Proving the ground-state spin of a triangular bipyramid as a hopping varies

The five sites have one orbital each, and the nine bonds are 1–2–3–4, 1–3, 1–4, 1–5, 2–4, 2–5 and 3–5. The Hamiltonian is H = −t Σ hᵢⱼ + Σ εᵢnᵢ + U Σ nᵢ↑nᵢ↓, where hᵢⱼ = Σσ (c†ᵢσ cⱼσ + h.c.) hops along a bond. Here t = −1 and U = 8, so energies are in units of |t|. The site energy εᵢ is −3 on sites 4 and 5, and 0 elsewhere.

Let H(λ) be this Hamiltonian with the hopping on 1–4 multiplied by λ. E(S) is the finite model's lowest energy with four electrons and total spin S. Which spin is lowest at each point of 0.2 ≤ λ ≤ 2?

Lower bounds are rounded down (after a tiny safety margin that can shift even round values), intervals where the spin is proved are rounded inwards, and those that contain a crossing outwards. Percentages come from the printed intervals.

Values on a grid prove nothing in between, but each E is a minimum of functions linear in λ, and so is concave. It therefore lies above the chord through any two lower bounds, between their points, and below the straight line ⟨H(λ)⟩ of any one trial state, whose slope is that state's hopping energy on the scaled bonds per unit λ. The lower bounds below come from verified Cholesky factorizations (the numbers of multiplets are 45 for S = 1 and five for S = 2; 0.1 s in all), and the lines from the lowest state at each point, rounded upwards.

λ | E(1) ≥ | line above E(1) | E(2) ≥ | line above E(2) | other spins ≥
0.2 | −8.9222 | −8.9781 + 0.2799λ | −8.8008 | −8.758 − 0.2138λ | −8.6231
0.6 | −8.8920 | −8.8267 − 0.1085λ | −8.8933 | −8.744 − 0.2486λ | −8.4609
1 | −8.9845 | −8.6518 − 0.3326λ | −9.0001 | −8.7142 − 0.2857λ | −8.4463
1.2 | −9.0599 | −8.5537 − 0.4217λ | −9.0591 | −8.6928 − 0.3051λ | −8.4938
1.4 | −9.1544 | −8.4148 − 0.5281λ | −9.1222 | −8.6667 − 0.3252λ | −8.5894
2 | −9.6271 | −7.4406 − 1.0931λ | −9.3362 | −8.5581 − 0.3889λ | −9.2265

The lines above E(1) from λ = 1.4 and 2 meet at λ ≈ 1.72425, at a height of −9.3254. The nearest rival chord, under E(2), is at −9.2378 there and clears both ends too, so S = 1 on that whole interval. Between λ = 1.4 and 1.2, the chord under E(2) minus the line −8.4148 − 0.5281λ above E(1) goes from 0.03194 to −0.01058, which gives S = 1 from 1.4 down to 1.250. Between λ = 0.6 and 0.2, the chord under E(1) minus the line −8.744 − 0.2486λ above E(2) goes from 0.00116 to −0.12848, which gives S = 2 from 0.6 down to 0.597. The points were chosen one at a time, each near the middle of a long stretch that was still open. Using every interval's chords and the lines from its two ends, they decide this much:

point added | proved | share of the range left open
0.2 and 2 | S = 1 on (0.2, 0.41) and (1.64, 2) | 68%
1 | S = 1 on (0.2, 0.42) and (1.62, 2); S = 2 on (0.93, 1.04) | 61%
1.4 | S = 1 on (0.2, 0.42) and (1.26, 2); S = 2 on (0.93, 1.11) | 37%
0.6 | S = 1 on (0.2, 0.58) and (1.26, 2); S = 2 on (0.6, 1.11) | 9.4%
1.2 | S = 1 on (0.2, 0.587) and (1.195, 2); S = 2 on (0.597, 1.186) | 1.1%

The triplet and the quintet cross somewhere in 0.587 ≤ λ ≤ 0.597. At λ = 0.6 their lines' slopes are −0.1085 and −0.2486, so raising λ favours the quintet. The quintet and the triplet cross somewhere in 1.186 ≤ λ ≤ 1.195. At λ = 1.2 their lines' slopes are −0.3051 and −0.4217, so raising λ favours the triplet.